H⁻ in a trap, lowest ³Pᵉ state: a lower bound from the local energy, built term by term

Electrons 1 and 2 move around a fixed nucleus of charge 1. Their distances from it are a and b, and from each other u, and ∇ acts on the coordinates of both. A harmonic trap of frequency 0.02 pulls both towards the nucleus. E is the lowest level with orbital angular momentum 1 and even parity. In atomic units
  H = −∇²/2 + V, with V = −1/a − 1/b + 1/u + a²/5000 + b²/5000.
A large variational calculation gives E ≈ −0.098593 (computed). The task is to prove a lower bound without a basis set.

Use Hylleraas's coordinates s = a + b, t = a − b and u. Let p = ab, and let c = (a² + b² − u²)/(2ab) be the cosine of the angle at the nucleus. So V = 1/u − s/p + s²/10000 + t²/10000, and the configurations are |t| ≤ u ≤ s. The Cartesian coordinates x₁, y₁, x₂, y₂ are measured from the nucleus. The lowest state with angular momentum 0 about the z axis is unique and has no nodes beyond those that its symmetry forces, so it is χ times a function of s, t and u that is even in t, where χ = x₁y₂ − y₁x₂. As ∇²χ = 0, ∇²(χf) = χΔf, where Δf = ∇²f + 2∇χ·∇f/χ. Then
  |∇s|² = 2, |∇t|² = 2, |∇u|² = 2, ∇s·∇t = 0, ∇s·∇u = s(1 − c)/u, ∇t·∇u = t(1 + c)/u, Δs = 4s/p, Δt = −4t/p, Δu = 8/u.

The local energy of φ = χ exp(−S) is
  W = Hφ/φ = V + ΔS/2 − |∇S|²/2.
For any state ψ of this form, integration by parts gives ⟨ψ|H − W|ψ⟩ = ∫|∇ψ − ψ∇φ/φ|²/2 ≥ 0, so E ≥ inf W (Barta's inequality). Here S must be finite inside the region. It may have cusps, but no kink across a surface, which would add a delta function to W. W is concave in the coefficients of S, so optimizing them is a convex problem with one constraint for each configuration, and only a few constraints are active. Adding a multiple of f to S changes W at the rate Δf/2 − ∇S·∇f. It can raise the best bound by at most its coefficient times the sum of these rates, weighted by the active constraints' Lagrange multipliers. Limits are for ε → 0⁺. Where W diverges, the constraint is that its leading coefficient is not negative, and the rates are those of that coefficient. The rates use the printed coefficients. Multipliers and optimized values are only computed. The multipliers add up to 1, apart from those where W diverges, and negligible ones are left out. “Proved” means that W ≥ the bound, with its denominators cleared, was verified rigorously for all configurations by Bernstein subdivision. Proved bounds are rounded down, and the gaps and their percentages come from the bounds and E as printed.

Start with S = αs + βu + γ(a² + b²), for which
  W = (4β + 1)/u + 10γ − β² + (2α − 1)s/p + s²/10000 + t²/10000 − (α + γa + γb)² − (γa − γb)² − βs(1 − c)(α + γa + γb)/u − βt(1 + c)(γa − γb)/u.
With γ = −0.007, β = −0.05 and α = 0.53, E ≥ −0.127 is proved, which leaves a gap of 0.028 to the computed E.
At the optimum, the active constraints are:
  (1) s = 12, t = 0, u = 12 (in line on opposite sides of the nucleus): multiplier 0.57
  (2) s = 14, t = 9.7, u = 9.7 (in line on the same side of the nucleus): multiplier 0.43
Constraint (1) lies on s = u, t = 0, where
  W = (8α + 4β − 3)/u + 10γ + u²/10000 − (α + β + γu)².

Each new term comes from a scan of simple ones, with constants sized from the variational wave function. Every candidate in turn is added, with all the coefficients roughly optimized, and one is picked by how much of the gap it closes, with a penalty for a long Δf. The other candidates shown are sampled afterwards, favouring those that gain, but leaving out any that beat it or nearly tie. Pairs of the candidates shown are tried too, though some may be skipped. A pair is kept only if it looks clearly better than those tried that include the term picked and have no tiny coefficient. The search also tries dropping a term that it added earlier, or changing any constant in it. These tries are reported only when they are adopted.

Round 1. About 110 candidates are tried for a term δf, including these:
  f = t²/u, Δf = −4t²(2 + c)/u³ + 4/u − 8t²/(up).
  f = t²/(50 + s)², Δf = 4/(50 + s)² − 8t²/(p(50 + s)²) − 8st²/(p(50 + s)³) + 12t²/(50 + s)⁴.
  f = t²/(10 + u)², Δf = 4/(10 + u)² − 8t²/(p(10 + u)²) − 8t²(3 + c)/(u(10 + u)³) + 12t²/(10 + u)⁴.
  f = st²/(s² + t²), Δf = 4s(s⁴ − 16s²t² + 7t⁴)/((s² + t²)²(s² − t²)).
  f = u²/(30 + u), Δf = 20/(30 + u) − 16u/(30 + u)² + 4u²/(30 + u)³.
  f = u/(50 + s)², Δf = 8/(u(50 + s)²) − 4s(1 − c)/(u(50 + s)³) − 8su/(p(50 + s)³) + 12u/(50 + s)⁴.
With all the coefficients optimized again:
  f | rates at (1), (2) | weighted sum | best δ | bound
  t²/u | 0.17, −1.7 | −0.63 | −0.049 | −0.1079
  t²/(50 + s)² | 0.00052, −0.0021 | −0.00061 | −9.7 | −0.1215
  t²/(10 + u)² | 0.0041, −0.043 | −0.016 | −1.1 | −0.1132
  st²/(s² + t²) | 0.17, −0.39 | −0.071 | −0.085 | −0.1212
  u²/(30 + u) | −0.20, 0.31 | 0.019 | 0.069 | −0.1254
  u/(50 + s)² | −0.000119, 0.000144 | −0.0000059 | −320 | −0.1244
Keep t²/u, so that S = αs + βu + γ(a² + b²) + δt²/u.
With δ = −0.05, γ = 0.0015, β = −0.08 and α = 0.43, E ≥ −0.1082 is proved, which leaves a gap of 0.0096.
At the optimum, the active constraints are:
  (1) s = 13.2, t = 5.8, u = 10.2 (90° apart as seen from the nucleus): multiplier 1
  (2) s = ε, t = 0, u = ε (both at the nucleus, in line on opposite sides of the nucleus): εW → 8α + 4β + 2δ − 3, multiplier 0.0081

Round 2. About 110 candidates are tried for a term ηf, including these:
  f = u³/s, Δf = 6u(5 + c)/s + 4u³/s³ − 4u³/(sp).
  f = ln(30 + u), Δf = 8/(u(30 + u)) − 2/(30 + u)².
  f = u²/(10 + s), Δf = 20/(10 + s) − 4s(1 − c)/(10 + s)² − 4su²/(p(10 + s)²) + 4u²/(10 + s)³.
  f = ln(20 + t²), Δf = 4/(20 + t²) − 8t²/(p(20 + t²)) − 8t²/(20 + t²)².
  f = ln(50 + t²), Δf = 4/(50 + t²) − 8t²/(p(50 + t²)) − 8t²/(50 + t²)².
  f = ln(30 + u²), Δf = 20/(30 + u²) − 8u²/(30 + u²)².
With all the coefficients optimized again:
  f | rates at (1), (2) | weighted sum | best η | bound
  u³/s | 2.8, 0 | 2.8 | no gain (meaning under about 1% of what is left to gain)
  ln(30 + u) | −0.0015, 0.13 | −0.00045 | −6.8 | −0.1058
  u²/(10 + s) | 0.035, 0 | 0.035 | 0.042 | −0.1065
  ln(20 + t²) | −0.052, 0 | −0.052 | −0.028 | −0.1071
  ln(50 + t²) | −0.023, 0 | −0.023 | −0.083 | −0.1066
  ln(30 + u²) | −0.014, 0 | −0.014 | −0.56 | −0.1046
Keep ln(30 + u²), so that S = αs + βu + γ(a² + b²) + δt²/u + η ln(30 + u²).
With η = −0.56, δ = −0.043, γ = 0.0005, β = 0.001 and α = 0.443, E ≥ −0.1047 is proved, which leaves a gap of 0.0061.
At the optimum, the active constraints are:
  (1) s = 13.5, t = 6.2, u = 9.6 (75° apart as seen from the nucleus): multiplier 0.69
  (2) s = 15.7, t = 0, u = 15.7 (in line on opposite sides of the nucleus): multiplier 0.23
  (3) s = 3.9, t = 0, u = 3.9 (in line on opposite sides of the nucleus): multiplier 0.08

Round 3. About 110 candidates are tried for a term ζf, including these:
  f = s²/(10 + s), Δf = 4/(10 + s) + 8s²/(p(10 + s)) − 8s/(10 + s)² − 4s³/(p(10 + s)²) + 4s²/(10 + s)³.
  f = t²/(50 + t²), Δf = 4/(50 + t²) − 8t²/(p(50 + t²)) − 20t²/(50 + t²)² + 8t⁴/(p(50 + t²)²) + 16t⁴/(50 + t²)³.
  f = t²/(5 + s)², Δf = 4/(5 + s)² − 8t²/(p(5 + s)²) − 8st²/(p(5 + s)³) + 12t²/(5 + s)⁴.
  f = u²/(50 + s)³, Δf = 20/(50 + s)³ − 12s(1 − c)/(50 + s)⁴ − 12su²/(p(50 + s)⁴) + 24u²/(50 + s)⁵.
  f = t²/(10 + t²), Δf = 4/(10 + t²) − 8t²/(p(10 + t²)) − 20t²/(10 + t²)² + 8t⁴/(p(10 + t²)²) + 16t⁴/(10 + t²)³.
With all the coefficients optimized again:
  f | rates at (1), (2), (3) | weighted sum | best ζ | bound
  s²/(10 + s) | −0.047, −0.21, 0.73 | −0.022 | −0.078 | −0.1035
  t²/(50 + t²) | −0.024, 0.04, 0.04 | −0.0042 | −0.043 | −0.1045
  t²/(5 + s)² | 0.0021, 0.0047, 0.025 | 0.0045 | 0.32 | −0.1033
  u²/(50 + s)³ | 0.000016, −0.000048, 0.000017 | 0.0000014 | 300 | −0.1043
  t²/(10 + t²) | −0.028, 0.2, 0.2 | 0.043 | no gain
Keep t²/(5 + s)², so that S = αs + βu + γ(a² + b²) + δt²/u + η ln(30 + u²) + ζt²/(5 + s)².
With ζ = 0.3, η = −0.6, δ = −0.052, γ = 0.0007, β = 0.003 and α = 0.443, E ≥ −0.1035 is proved, which leaves a gap of 0.0049.
At the optimum, the active constraints are:
  (1) s = 13, t = 5, u = 9 (77° apart as seen from the nucleus): multiplier 0.73
  (2) s = 16.4, t = 0, u = 16.4 (in line on opposite sides of the nucleus): multiplier 0.21
  (3) s = 3.7, t = 0, u = 3.7 (in line on opposite sides of the nucleus): multiplier 0.06
  (4) s = 7 + ε, t = 7, u = 7 (electron 2 at the nucleus, in line on the same side of the nucleus): εW → 4α − 8δ − 133ζ/216 − 2, multiplier 0.0091

Round 4. About 100 candidates are tried for a term κf, including these:
  f = ln(20 + t²).
  f = s²/(50 + s), Δf = 4/(50 + s) + 8s²/(p(50 + s)) − 8s/(50 + s)² − 4s³/(p(50 + s)²) + 4s²/(50 + s)³.
  f = t²u/s, Δf = 2t²(5 + 3c)/(su) + 4u/s + 4t²u/s³ − 12t²u/(sp).
  f = t²/(50 + t²).
  f = t²u/(10 + s)², Δf = 4t²(3 + c)/(u(10 + s)²) + 4u/(10 + s)² − 8t²u/(p(10 + s)²) + 4st²(c − 1)/(u(10 + s)³) − 8st²u/(p(10 + s)³) + 12t²u/(10 + s)⁴.
  f = ln(5 + s), Δf = 4s/(p(5 + s)) − 2/(5 + s)².
With all the coefficients optimized again:
  f | rates at (1), (2), (3), (4) | weighted sum | best κ | bound
  ln(20 + t²) | −0.035, 0.1, 0.1, −0.81 | −0.0059 | −0.016 | −0.1033
  s²/(50 + s) | −0.013, −0.11, 0.23, 0.92 | −0.010 | −0.040 | −0.1030
  t²u/s | 1.4, 2, 2, −84 | 0.80 | no gain
  t²/(50 + t²) | −0.018, 0.04, 0.04, −0.29 | −0.0050 | −0.045 | −0.1032
  t²u/(10 + s)² | 0.033, 0.047, 0.039, −1.9 | 0.019 | 0.0092 | −0.1032
  ln(5 + s) | −0.0080, −0.016, 0.16, 0.33 | 0.0034 | 0.23 | −0.1028
Keep ln(5 + s), so that S = αs + βu + γ(a² + b²) + δt²/u + η ln(30 + u²) + ζt²/(5 + s)² + κ ln(5 + s).
With κ = 0.2, ζ = 0.3, η = −0.6, δ = −0.057, γ = 0.002, β = 0.001 and α = 0.418, E ≥ −0.103 is proved, which leaves a gap of 0.0044.
At the optimum, the active constraints are:
  (1) s = 13.7, t = 6, u = 10.1 (83° apart as seen from the nucleus): multiplier 0.65
  (2) s = 9.1, t = 0, u = 5.6 (76° apart as seen from the nucleus): multiplier 0.15
  (3) s = 18, t = 0, u = 18 (in line on opposite sides of the nucleus): multiplier 0.12
  (4) s = 13.3, t = 10.7, u = 13.3 (in line on opposite sides of the nucleus): multiplier 0.04
  (5) s = 4, t = 0, u = 4 (in line on opposite sides of the nucleus): multiplier 0.04
Constraint (2) lies on t = 0, where
  W = 4(2α − 1)/s + (4β + 2δ + 1)/u + 10γ + s²/10000 + 10η/(30 + u²) − 4ηu²/(30 + u²)² + 8κ/(s(5 + s)) + (2ζ − κ)/(5 + s)² − (s² − u²)(β + 2ηu/(30 + u²))²/s² − (α + βu/s + γs + 2ηu²/(s(30 + u²)) + κ/(5 + s))².

Round 5. About 90 candidates are tried for a term νf, including these:
  f = t²/(300 + u²), Δf = 4/(300 + u²) − 8t²/(p(300 + u²)) − 4t²(7 + 2c)/(300 + u²)² + 16t²u²/(300 + u²)³.
  f = u²/(50 + s²), Δf = 20/(50 + s²) − 8s²(1 − c)/(50 + s²)² − 4u²/(50 + s²)² − 8s²u²/(p(50 + s²)²) + 16s²u²/(50 + s²)³.
  f = u²/(s + u), Δf = 4(5s² − 4su − 3t²)/((s + u)(s² − t²)).
  f = t²/(3 + u)², Δf = 4/(3 + u)² − 8t²/(p(3 + u)²) − 8t²(3 + c)/(u(3 + u)³) + 12t²/(3 + u)⁴.
  f = u³/s.
With all the coefficients optimized again:
  f | rates at (1), (2), (3), (4), (5) | weighted sum | best ν | bound
  t²/(300 + u²) | −0.0015, 0.0060, 0.0032, −0.045, 0.0063 | −0.0012 | −0.50 | −0.1023
  u²/(50 + s²) | 0.0124, 0.0343, −0.0278, −0.146, −0.000200 | 0.0040 | 0.033 | −0.1027
  u²/(s + u) | 0.059, 0.25, −0.35, −0.61, −0.095 | 0.0057 | no gain
  t²/(3 + u)² | −0.0017, 0.027, 0.0045, −0.058, 0.041 | 0.0028 | 0.53 | −0.1020
  u³/s | 4.59, 6.42, −23.0, −30.2, 0.482 | −0.0022 | no gain
Keep t²/(3 + u)², so that S = αs + βu + γ(a² + b²) + δt²/u + η ln(30 + u²) + ζt²/(5 + s)² + κ ln(5 + s) + νt²/(3 + u)².
With ν = 0.5, κ = 0.8, ζ = 0.26, η = −0.5, δ = −0.1, γ = 0.0049, β = −0.012 and α = 0.3452, E ≥ −0.1021 is proved, which leaves a gap of 0.0035.
At the optimum, the active constraints are:
  (1) s = 14.6, t = 5.9, u = 10.6 (83° apart as seen from the nucleus): multiplier 0.462
  (2) s = 9.2, t = 3.4, u = 7 (91° apart as seen from the nucleus): multiplier 0.37
  (3) s = 21, t = 0, u = 21 (in line on opposite sides of the nucleus): multiplier 0.11
  (4) s = 6.9, t = 0, u = 5.4 (103° apart as seen from the nucleus): multiplier 0.05
  (5) s = 9, t = 8, u = 9 (in line on opposite sides of the nucleus): multiplier 0.008

Round 6. Try other constants in the term ln(30 + u²), written as ln(k + u²):
  k = 5: −0.1012
  k = 10: −0.1010
  k = 100: −0.1049
  k = 200: −0.1020
Keep k = 10, so that S = αs + βu + γ(a² + b²) + δt²/u + η ln(10 + u²) + ζt²/(5 + s)² + κ ln(5 + s) + νt²/(3 + u)².
With ν = 1, κ = 1.4, ζ = 0.3, η = −0.3, δ = −0.144, γ = 0.0068, β = −0.034 and α = 0.283, E ≥ −0.1011 is proved, which leaves a gap of 0.0025.
At the optimum, the active constraints are:
  (1) s = 16.6, t = 5.9, u = 13.4 (102° apart as seen from the nucleus): multiplier 0.51
  (2) s = 9.9, t = 4.4, u = 7.5 (86° apart as seen from the nucleus): multiplier 0.42
  (3) s = 7, t = 0, u = 4 (70° apart as seen from the nucleus): multiplier 0.07
  (4) s = 9 + ε, t = 9, u = 9 (electron 2 at the nucleus, in line on the same side of the nucleus): εW → 4α − 8δ − 207ζ/343 + 2κ/7 − ν/2 − 2, multiplier 0.003

Round 7. About 80 candidates are tried for a term τf, including these:
  f = 1/(20 + s + u), Δf = −8/(u(20 + s + u)²) − 4s/(p(20 + s + u)²) + 8/(20 + s + u)³ + 4s(1 − c)/(u(20 + s + u)³).
  f = u/(5 + s)², Δf = 8/(u(5 + s)²) − 4s(1 − c)/(u(5 + s)³) − 8su/(p(5 + s)³) + 12u/(5 + s)⁴.
  f = t²/(10 + u)².
  f = t²u/s.
  f = st²/(50 + s² + t²), Δf = 4s/(50 + s² + t²) − 4st²/(p(50 + s² + t²)) − 32st²/(50 + s² + t²)² − 8s³t²/(p(50 + s² + t²)²) + 8st⁴/(p(50 + s² + t²)²) + 16s³t²/(50 + s² + t²)³ + 16st⁴/(50 + s² + t²)³.
  f = u²/(5 + s)², Δf = 20/(5 + s)² − 8s(1 − c)/(5 + s)³ − 8su²/(p(5 + s)³) + 12u²/(5 + s)⁴.
  f = ln(10 + s − u), Δf = −8/(u(10 + s − u)) + 4s/(p(10 + s − u)) − 4/(10 + s − u)² + 2s(1 − c)/(u(10 + s − u)²).
With all the coefficients optimized again:
  f | rates at (1), (2), (3), (4) | weighted sum | best τ | bound
  1/(20 + s + u) | 0.000261, −0.000177, −0.000969, −0.00277 | −0.000017 | −39 | −0.10044
  u/(5 + s)² | 0.00027, −0.000037, 0.0032, −0.026 | 0.00027 | 2.4 | −0.10053
  t²/(10 + u)² | 0.0028, −0.0042, 0.010, −0.20 | −0.00024 | −0.60 | −0.10088
  t²u/s | 0.84, 0.15, 1.1, −110 | 0.24 | no gain
  st²/(50 + s² + t²) | 0.015, −0.095, 0.14, −1.5 | −0.027 | −0.019 | −0.10058
  u²/(5 + s)² | −0.0031, 0.0095, 0.042, −0.24 | 0.0046 | 0.11 | −0.10063
  ln(10 + s − u) | −0.0049, −0.0015, −0.032, 0.4 | −0.0042 | −0.10 | −0.10071
Keep 1/(20 + s + u), so that S = αs + βu + γ(a² + b²) + δt²/u + η ln(10 + u²) + ζt²/(5 + s)² + κ ln(5 + s) + νt²/(3 + u)² + τ/(20 + s + u).
With τ = −40, ν = 0.9, κ = 0.5, ζ = 0.2, η = −0.45, δ = −0.13, γ = 0.00587, β = −0.0292 and α = 0.3232, E ≥ −0.1005 is proved, which leaves a gap of 0.0019.

In all, S = 0.3232s − 0.0292u + 0.00587(a² + b²) − 0.13t²/u − 0.45 ln(10 + u²) + 0.2t²/(5 + s)² + 0.5 ln(5 + s) + 0.9t²/(3 + u)² − 40/(20 + s + u)
gives E ≥ −0.1005. The gap is 6.7% of the first one. Optimized, all the terms give −0.10044, and leaving out one that was added earlier would give:
  without t²/u: −0.1075
  without ln(10 + u²): −0.1029
  without t²/(5 + s)²: −0.1008
  without ln(5 + s): −0.1012
  without t²/(3 + u)²: −0.1033